A one-dimensional cluster ABC with contact forces

The real line holds one particle A of mass 5, one particle B of mass 1 and a fixed centre C. H = Σpᵢ²/2mᵢ + Σgᵢⱼδ(xᵢ − xⱼ) over three pairs (ħ = 1), where g(AB) = −4, g(AC) = −1 and g(BC) = −2. Is ABC stable, and where is the bottom E of its spectrum?

Decimal bounds, including those on the margin of stability, are rounded outwards (lower ones down, upper ones up). Percentages come from the printed bounds.

A pair of reduced mass μ has the cusp exp(−κ|x|), with κ = −μg: κ(AB) = 4 × 5/6 = 10/3, κ(AC) = 1 × 5 = 5 and κ(BC) = 2 × 1 = 2. So AB is bound at −½ × 10/3 × 4 = −20/3, AC is bound at −½ × 5 × 1 = −5/2 and BC is bound at −½ × 2 × 2 = −2.

Share each particle's kinetic energy equally among its attractive pairs (two for A, two for B), which then have reduced masses μ(AB) = 5/3, μ(AC) = 10 and μ(BC) = 2. That gives E ≥ −Σμg²/2 = −67/3 ≥ −22.3334.

Barta: E is at least the least Hψ/ψ of any positive ψ. The product ψ of the three cusps cancels every δ, and decays in each gap at the rate a = Σκ of the pairs spanning it. With vᵢ = −∂ᵢ ln ψ/mᵢ, the three orderings up to reflection have
ordering | a | v | Hψ/ψ = −Σ½mv² | probability
ABC | 25/3, 7 | −5/3, 4/3, 0 | −125/18 − 8/9 = −47/6 | 8/31
ACB | 25/3, 16/3 | −5/3, 0, 16/3 | −125/18 − 128/9 = −127/6 | 21/62
BAC | 16/3, 7 | −16/3, −1/3, 0 | −128/9 − 5/18 = −29/2 | 25/62
The least value, in ACB, proves E ≥ −127/6 ≥ −21.1667. The probabilities go as 1/Πa, and averaging gives E ≤ −2797/186 ≤ −15.0376.

The v need not be a gradient. Squaring ∂ᵢ + mᵢvᵢ proves E ≥ −max Σ½mv² whenever the separation speeds of two neighbours, before and after their exchange, add up to at least −2g: 8 for AB, 2 for AC and 4 for BC. The centre C keeps v = 0. The optimum rounds to this, with v reversed and negated in mirror images.
ordering | v | Σ½mv²
ABC | −2.5, 0.58, 0 | 15.7932
ACB | −1.45, 0, 4.58 | 15.74445
BAC | −5.47, −0.55, 0 | 15.7167
In ACB, for instance, AC has 1.45 + 0.55 = 2 with CAB and CB has 4.58 − 0.58 = 4 with ABC. Hence E ≥ −15.7932.

For an upper bound, let the rate in a gap depend freely on the two groups that it separates: a = 9 for A–BC, 5.1 for B–AC and 8.3 for C–AB.
ordering | probability | v | Σ½mv² | contacts Σga
ABC | 0.2277 | −1.8, 0.7, 0 | 8.345 | −36 − 16.6 = −52.6
ACB | 0.3705 | −1.8, 0, 5.1 | 21.11 | −9 − 10.2 = −19.2
BAC | 0.4018 | −5.1, −0.64, 0 | 14.03 | −20.4 − 8.3 = −28.7
The unrounded entries give E ≤ −15.2646, and sums of 3, 8 and 24 such functions give −15.3056, −15.4055 and −15.4362 (0.42 s).

Against E ≤ −15.4362, relative gaps are 45% for shared kinetic energy, 37% for Barta and 2.0% for the unrounded v, whose bound is −15.7420 (5 ms). Uncertified, the optimum's multipliers (and the trial state) give probability 0.442 (0.402) to ACB, 0.388 (0.388) to BAC and 0.170 (0.210) to ABC, while ⟨δ⟩ is 4.25 (4.14) for AB, 6.39 (6.67) for AC and 4.05 (3.81) for BC.

Thresholds are −20/3 for C + AB, −5/2 for B + AC and −2 for A + BC. So ABC is stable, by at least 8.7695 and at most 9.0754, against C + AB.